Klein–Gordon levels of a spinless particle in the cut-off Coulomb potential, from both sides

In the continuum in two dimensions (ħ = c = 1, unit mass), (E − V)²ψ = (1 − ∇²)ψ with V = −0.4/(r + 10). Bound the lowest positive E for m = 0, |m| = 1 and |m| = 2. Errors are relative to the binding energy 1 − E.

Bounds are rounded outwards (lower ones down, upper ones up). Errors come from the printed numbers.

In each sector, and for any φ(r), completing a square gives 1 − ∇² ≥ M = 1 + φ′ + (2|m| + 1)φ/r − φ². A solution needs (E − V)² ≥ M somewhere, and V ≤ 0, so E ≥ inf L with L = V + √M. From above, a trial energy E < 1 is at or above the level once ⟨(E − V)²⟩ ≥ 1 + ⟨p²⟩ in some state, so any reduced radial function u gives E ≤ ⟨V⟩ + √(1 + ⟨p²⟩ − ⟨V²⟩ + ⟨V⟩²). From a simple start, and with coefficients from convex optimization, each step adds the term that does best and can be rounded and proved in interval arithmetic, with near ties going to the shorter formula. A few of the others, picked by rank, are compared with it, using unrounded and uncertified optima. The tables give L at a few radii, the lower bound's error, and the time to round and prove it. Errors are measured from the middle of a validated node count's interval.

Take m = 0.
1. With φ = 0.1, M = 0.1/r + 0.99 and L ≥ 0.9782, tightest at r ≈ 5.5.
2. Adding r e^(−0.05r) removes 90% of the error. That gain would be 94% as large with e^(−0.2r) and 34% with 1/(1 + r). With φ = 0.02 + 0.0137r e^(−0.05r), M = 0.02/r + 0.9996 + 0.0274e^(−0.05r) − 0.001233r e^(−0.05r) − 0.00018769r²e^(−0.1r) and L ≥ 0.98182, tightest at r ≈ 3.4 and 13.
3. Adding r/(5 + r) removes 65% of the error. That gain would be 86% as large with e^(−0.5r) and 31% with r e^(−2r). The constant drops out. With φ = 0.0085r e^(−0.05r) + 0.0727r/(5 + r), M = 1 + 0.017e^(−0.05r) − 0.000425r e^(−0.05r) − 0.00007225r²e^(−0.1r) + 0.1454/(5 + r) − 0.0012359r²e^(−0.05r)/(5 + r) − 0.0727r/(5 + r)² − 0.00528529r²/(5 + r)² and L ≥ 0.98208, tightest at r ≈ 2.7 and 11.
4. Adding r/(20 + r) removes 62% of the error. That gain would be 89% as large with r/√(2500 + r²) and 2.2% with r/(400 + r²). With φ = 0.003r e^(−0.05r) + 0.085r/(5 + r) + 0.0818r/(20 + r), φ′ + φ/r = 0.00015(40 − r)e^(−0.05r) + 0.085(10 + r)/(5 + r)² + 0.0818(40 + r)/(20 + r)² and L ≥ 0.982168, tightest at r ≈ 4.7 and 16.
A node count gives 0.98222095 < E < 0.98222096.
step | L(0.9) | L(3.8) | L(8.4) | L(15) | L(30) | error | time
1 | 1.0126 | 0.9791 | 0.9792 | 0.9823 | 0.9867 | 23% | 20 ms
2 | 0.98644 | 0.98185 | 0.98198 | 0.98186 | 0.98485 | 2.3% | 50 ms
3 | 0.98228 | 0.98210 | 0.98211 | 0.98220 | 0.98454 | 0.79% | 80 ms
4 | 0.982871 | 0.982182 | 0.982198 | 0.982169 | 0.982588 | 0.30% | 0.1 s
u = √r e^(−0.094r) has ⟨p²⟩ = 0.008836, ⟨V⟩ ≈ −0.0216450 and ⟨V²⟩ ≈ 0.0005145, so the root is about 1.0043854 and E ≤ 0.98275 (3.0%). u = √r e^(−0.147√(r² + 100)) has ⟨p²⟩ ≈ 0.00897854, ⟨V⟩ ≈ −0.02223429 and ⟨V²⟩ ≈ 0.00052940, so the root is about 1.00446180 and E ≤ 0.9822276 (0.037%). The Schrödinger level, near 0.9822487 with its rest mass, is too high by about 0.16%.

Take |m| = 1. As V ≥ −0.4/r, N = ½ + √(1 − 0.16) ≈ 1.41652 gives E ≥ N/√(N² + 0.16) ≥ 0.9623 (277%).
1. With φ = 0.1, M = 0.3/r + 0.99 and L ≥ 0.98897, tightest at r ≈ 16.
2. Adding 1/(10 + r) removes 97% of the error. That gain would be 93% as large with e^(−0.1r). With φ = 0.1412 − 1.34/(10 + r), M = 0.4236/r + 0.98006256 − 4.02/(r(10 + r)) + 0.378416/(10 + r) − 0.4556/(10 + r)² and L ≥ 0.989977, tightest at r ≈ 14.
3. Adding r/√(100 + r²) removes 91% of the error. That gain would be 97% as large with r/(50 + r). With φ = 0.1352 − 1.3215/(10 + r) + 0.00582r/√(100 + r²), φ′ + 3φ/r = 0.4056/r − 2.643(15 + r)/(r(10 + r)²) + 0.00582(400 + 3r²)/(100 + r²)^(3/2) and L ≥ 0.9900056, tightest at r ≈ 6.6 and 19.
A node count gives 0.99000838 < E < 0.99000839.
step | L(5) | L(11) | L(19) | L(29) | L(50) | error | time
1 | 0.99803 | 0.98955 | 0.98910 | 0.98992 | 0.99133 | 10% | 10 ms
2 | 0.990381 | 0.989989 | 0.989984 | 0.990003 | 0.990015 | 0.31% | 70 ms
3 | 0.9900147 | 0.9900086 | 0.9900057 | 0.9900081 | 0.9900136 | 0.028% | 0.2 s
u = r^(3/2) e^(−0.093r) has ⟨p²⟩ = 0.008649, ⟨V⟩ ≈ −0.014162 and ⟨V²⟩ ≈ 0.000223, so the root is about 1.004304 and E ≤ 0.99015 (1.4%). u = r^(3/2) e^(−0.122√(r² + 225)) has ⟨p²⟩ ≈ 0.00876150, ⟨V⟩ ≈ −0.01434928 and ⟨V²⟩ ≈ 0.00022328, so the root is about 1.00436255 and E ≤ 0.9900133 (0.049%).

Take |m| = 2. As V ≥ −0.4/r, N = ½ + √(4 − 0.16) ≈ 2.45959 gives E ≥ N/√(N² + 0.16) ≥ 0.98703 (109%).
1. With φ = 0.09, M = 0.45/r + 0.9919 and L ≥ 0.99344, tightest at r ≈ 30.
2. Adding r/(10 + r) removes 99% of the error. That gain would be 95% as large with e^(−0.05r). With φ = 0.0026 + 0.10855r/(10 + r), M = 0.013/r + 0.99999324 + 0.6513/(10 + r) − 0.00056446r/(10 + r) − 0.10855r/(10 + r)² − 0.0117831025r²/(10 + r)² and L ≥ 0.9938035, tightest at r ≈ 25 and ∞.
3. Adding 1/(20 + r) removes 96% of the error. That gain would be 98% as large with r/(25 + r²). With φ = −0.0027 + 0.113755r/(10 + r) + 0.06838/(20 + r), φ′ + 5φ/r = −0.0135/r + 0.568775(12 + r)/(10 + r)² + 0.27352(25 + r)/(r(20 + r)²) and L ≥ 0.99380652, tightest at r ≈ 39.
A node count gives 0.993806653 < E < 0.993806654.
step | L(10) | L(21) | L(33) | L(47) | L(70) | error | time
1 | 0.99828 | 0.99374 | 0.99346 | 0.99372 | 0.99416 | 5.9% | 20 ms
2 | 0.9938622 | 0.9938044 | 0.9938045 | 0.9938067 | 0.9938081 | 0.051% | 90 ms
3 | 0.99380912 | 0.99380659 | 0.99380655 | 0.99380657 | 0.99380706 | 0.0022% | 0.2 s
u = r^(5/2) e^(−0.084r) has ⟨p²⟩ = 0.007056, ⟨V⟩ ≈ −0.0096721 and ⟨V²⟩ ≈ 0.0001036, so the root is about 1.0035168 and E ≤ 0.993845 (0.62%). u = r^3.02 e^(−0.102r) has ⟨p²⟩ ≈ 0.00719082, ⟨V⟩ ≈ −0.00977679 and ⟨V²⟩ ≈ 0.00010414, so the root is about 1.00358471 and E ≤ 0.9938080 (0.022%).

Without the node counts, the best bounds above put the steps from one of these levels to the next between 0.007778 and 0.007846, and between 0.0037932 and 0.0038024.